Overlapping pair projectors on a graph of six sites and six bonds

Each site has d states, and Pᵢⱼ projects two sites on the pair state (i,j) = Σₖ|kk⟩/√d. Enclose the lowest eigenvalue E₀ of
  (a) H = −2P₁₂ − 2P₂₃ − 3P₃₄ − 2P₃₅ − 2P₃₆ − 4P₅₆, with d = 5
  (b) H = −3P₁₂ − 3P₂₃ − 4P₃₄ − 2P₃₅ − 2P₃₆ − 3P₅₆, with d = 3
  (c) H = −P₁₂ − P₂₃ − P₃₄ − 2P₃₅ − 2P₃₆ − 2P₅₆, with d = 3
  (d) H = −4P₁₂ − 3P₂₃ − 4P₃₄ − 3P₃₅ − 3P₃₆ − 4P₅₆, with d = 3

Bounds, including intermediate ones, are rounded outwards (lower ones down, upper ones up). Percentages come from the rounded numbers as printed.

(a) Giving each term its own lowest eigenvalue, E₀ ≥ −15. Two projectors that share a site obey PP′P = P/d², so their ranges overlap by 1/d. Divide each bond's coupling into weights w for its two ends. Around one site, Σ wP is then at most the top eigenvalue of the Gram matrix with diagonal w and other entries √(ww′)/d. That matrix is diagonal plus rank one, so a number λ, no less than any w, is at least that eigenvalue if Σ w/(dλ − (d − 1)w) ≤ 1. Split −H into the left sides of
  2P₁₂ + P₂₃ ≤ 2.08, as 2/2.4 + 1/6.4 ≤ 0.9896
  P₂₃ + 3P₃₄ + P₃₅ + P₃₆ ≤ 3.2, as 1/12 + 3/4 + 1/12 + 1/12 = 1
  P₃₅ + 2P₅₆ ≤ 2.08, as 1/6.4 + 2/2.4 ≤ 0.9896
  P₃₆ + 2P₅₆ ≤ 2.08, as 1/6.4 + 2/2.4 ≤ 0.9896
So E₀ ≥ −9.44.

For an upper bound, take 4a + b with a = (1,2)(3,4)(5,6), b = (1,4)(2,3)(5,6). Two such products, drawn together, form loops, and overlap by d^(loops − pairs). Pᵢⱼ multiplies that by 1 if i and j are an odd number of steps apart on a loop, by 1/d if an even number, and by 1/d² if on different loops. So
  ⟨a|H|a⟩ = −(9 + 6/25) = −231/25
  ⟨a|b⟩ = 1/5, ⟨a|H|b⟩ = −(1/5)(11 + 4/25) = −279/125
  ⟨b|H|b⟩ = −(6 + 9/25) = −159/25
and ⟨H⟩ = [16·(−231/25) + 8·(−279/125) − 159/25]/[16 + 8·(1/5) + 1] = −7169/775 ≤ −9.2503.

Hence −9.44 ≤ E₀ ≤ −9.2503, a gap of 2.2% of the trial energy's depth below the spectrum's mean (at −3/5).

(b) Term by term, E₀ ≥ −17. Split −H into the left sides of
  3P₁₂ + (3/2)P₂₃ ≤ 3.29, as 3/3.87 + 1.5/6.87 ≤ 0.9936
  (3/2)P₂₃ + 4P₃₄ + (3/2)P₃₅ + (3/2)P₃₆ ≤ 4.86, as 1.5/11.58 + 4/6.58 + 1.5/11.58 + 1.5/11.58 ≤ 0.9966
  (1/2)P₃₅ + (3/2)P₅₆ ≤ 1.58, as 0.5/3.74 + 1.5/1.74 ≤ 0.9958
  (1/2)P₃₆ + (3/2)P₅₆ ≤ 1.58, as 0.5/3.74 + 1.5/1.74 ≤ 0.9958
So E₀ ≥ −11.31.

For an upper bound, take 4a + b with a = (1,2)(3,4)(5,6), b = (1,4)(2,3)(5,6). So
  ⟨a|H|a⟩ = −(10 + 7/9) = −97/9
  ⟨a|b⟩ = 1/3, ⟨a|H|b⟩ = −(1/3)(13 + 4/9) = −121/27
  ⟨b|H|b⟩ = −(6 + 11/9) = −65/9
and ⟨H⟩ = [16·(−97/9) + 8·(−121/27) − 65/9]/[16 + 8·(1/3) + 1] = −5819/531 ≤ −10.9585.

Hence −11.31 ≤ E₀ ≤ −10.9585, a gap of 3.9% of the trial energy's depth below the spectrum's mean (at −17/9). Numerically (uncertified) E₀ ≈ −11.1392, so the upper bound has 51% of the slack.

(c) Term by term, E₀ ≥ −9. Split −H into the left sides of
  P₁₂ + (1/2)P₂₃ ≤ 1.1, as 1/1.3 + 0.5/2.3 ≤ 0.9867
  (1/2)P₂₃ + P₃₄ + P₃₅ + P₃₆ ≤ 1.8, as 0.5/4.4 + 1/3.4 + 1/3.4 + 1/3.4 ≤ 0.9960
  P₃₅ + P₅₆ ≤ 4/3, as 1/2 + 1/2 = 1
  P₃₆ + P₅₆ ≤ 4/3, as 1/2 + 1/2 = 1
So E₀ ≥ −167/30 ≥ −5.5667.

For an upper bound, take 2a + b + c with a = (1,2)(3,4)(5,6), b = (1,2)(3,5)(4,6), c = (1,2)(3,6)(4,5). So
  ⟨a|H|a⟩ = −(4 + 5/9) = −41/9
  ⟨a|b⟩ = 1/3, ⟨a|H|b⟩ = −(1/3)(6 + 2/3 + 1/9) = −61/27
  ⟨a|c⟩ = 1/3, ⟨a|H|c⟩ = −(1/3)(6 + 2/3 + 1/9) = −61/27
  ⟨b|H|b⟩ = −(3 + 6/9) = −11/3
  ⟨b|c⟩ = 1/3, ⟨b|H|c⟩ = −(1/3)(5 + 3/3 + 1/9) = −55/27
  ⟨c|H|c⟩ = −(3 + 6/9) = −11/3
and ⟨H⟩ = [4·(−41/9) + 4·(−61/27) + 4·(−61/27) − 11/3 + 2·(−55/27) − 11/3]/[4 + 4·(1/3) + 4·(1/3) + 1 + 2·(1/3) + 1] = −46/9 ≤ −5.1111.

Hence −5.5667 ≤ E₀ ≤ −5.1111, a gap of 11% of the trial energy's depth below the spectrum's mean (at −1). Numerically E₀ ≈ −5.1665, so the lower bound has 88% of the slack.

(d) Term by term, E₀ ≥ −21. Split −H into the left sides of
  4P₁₂ + 2P₂₃ ≤ 4.38, as 4/5.14 + 2/9.14 ≤ 0.9971
  P₂₃ + 4P₃₄ + 2P₃₅ + 2P₃₆ ≤ 5.04, as 1/13.12 + 4/7.12 + 2/11.12 + 2/11.12 ≤ 0.9978
  P₃₅ + 2P₅₆ ≤ 2.19, as 1/4.57 + 2/2.57 ≤ 0.9971
  P₃₆ + 2P₅₆ ≤ 2.19, as 1/4.57 + 2/2.57 ≤ 0.9971
So E₀ ≥ −69/5 = −13.8.

For an upper bound, take 5a + b + c with a = (1,2)(3,4)(5,6), b = (1,2)(3,5)(4,6), c = (1,2)(3,6)(4,5). So
  ⟨a|H|a⟩ = −(12 + 9/9) = −13
  ⟨a|b⟩ = 1/3, ⟨a|H|b⟩ = −(1/3)(15 + 3/3 + 3/9) = −49/9
  ⟨a|c⟩ = 1/3, ⟨a|H|c⟩ = −(1/3)(15 + 3/3 + 3/9) = −49/9
  ⟨b|H|b⟩ = −(7 + 14/9) = −77/9
  ⟨b|c⟩ = 1/3, ⟨b|H|c⟩ = −(1/3)(10 + 8/3 + 3/9) = −13/3
  ⟨c|H|c⟩ = −(7 + 14/9) = −77/9
and ⟨H⟩ = [25·(−13) + 10·(−49/9) + 10·(−49/9) − 77/9 + 2·(−13/3) − 77/9]/[25 + 10·(1/3) + 10·(1/3) + 1 + 2·(1/3) + 1] = −1379/103 ≤ −13.3883.

Hence −13.8 ≤ E₀ ≤ −13.3883, a gap of 3.7% of the trial energy's depth below the spectrum's mean (at −7/3). Numerically E₀ ≈ −13.5328, so the lower bound has 65% of the slack.